Temple and Schur bounds for Cu₄ as a square with coupled diagonals

All 4 sites are Cu²⁺ (s = 1/2). H = Σ J Sᵢ·Sⱼ over 6 bonds (model values, cm⁻¹):
J = 45 on 2–3
J = 40 on 1–2, 3–4
J = 30 on 1–4
J = −10 on 1–3, 2–4
Bound E(S), the lowest energy of total spin S, and find the ground state's spin.

Bounds are rounded outwards (lower ones down, upper ones up), and the terms of Schur's sum are rounded up. Errors and differences come from the printed numbers.

With S(…) summing spins, H is H₀ = −10 S₁·S₃ − 10 S₂·S₄ + 40 S(1,3)·S(2,4) plus V = −10 S₁·S₄ + 5 S₂·S₃. If S(1,3) and S(2,4) have spins a and b, H₀ has Kambe's levels ε = −25 a(a+1) − 25 b(b+1) + 20 S(S+1) + 15. Piece by piece,
  −10 S₁·S₄ ≥ −10×(1/2)×(1/2) = −2.5
  5 S₂·S₃ ≥ −5×(1/2)×(1/2 + 1) = −3.75
So V ≥ −2.5 − 3.75 = −6.25.

By Weyl, a sector's nth level is at least its nth ε − 6.25; ρ is this bound for n = 2. Its first Kambe state has ⟨H⟩ = η ≥ E, where each bond of V adds J × projection factors × the dot product of the groups it joins. V's squared elements w to other states follow from 6j symbols, and only nonzero ones are listed. Temple gives E ≥ η − Σw/(ρ − η) if η < ρ. The Schur complement gives E ≥ L if L < ρ and Σ w/(ε − 6.25 − L) ≤ η − L.

S = 1, 3 multiplets: (a, b) = (1, 1) at ε = −45, (0, 1) at 5, (1, 0) at 5.
  η = −45 − 10×(1/2)×(1/2)×(−1) + 5×(1/2)×(1/2)×(−1) = −43.75, and ρ = −1.25.
  To (0, 1) at 5: w = (−10 − 5)²×1/8 = 28.125
  To (1, 0) at 5: w = (−10 − 5)²×1/8 = 28.125
  Temple: E ≥ −43.75 − 56.25/42.5 ≥ −45.08.
  Schur: L = −45.04 works, as 28.125/43.79 + 28.125/43.79 ≤ 0.643 + 0.643 = 1.286 ≤ 1.29.

S = 0, 2 multiplets: (a, b) = (1, 1) at ε = −85, (0, 0) at 15.
  η = −85 − 10×(1/2)×(1/2)×(−2) + 5×(1/2)×(1/2)×(−2) = −82.5, and ρ = 8.75.
  To (0, 0) at 15: w = (−10 + 5)²×3/16 = 4.6875
  Temple: E ≥ −82.5 − 4.6875/91.25 ≥ −82.56.
  Schur: L = −82.56 works, as 4.6875/91.31 ≤ 0.052 ≤ 0.06.

Diagonalization certifies −44.851 ≤ E(1) ≤ −44.850. Errors from that upper end, relative to η − E ≈ −43.75 + 44.85 = 1.1, with Schur and Ritz keeping the lowest Kambe states exactly:
  Weyl: ≥ −51.25 (582%)
  Temple: ≥ −45.08 (21%)
  1 state: ≥ −45.04 (17%), ≤ −43.75 (100%)

For other spins Weyl gives E(2) ≥ 28.75 from (1, 1). So S = 0 is lowest, by between −44.851 + 82.5 = 37.649 and −44.85 + 82.56 = 37.71 cm⁻¹.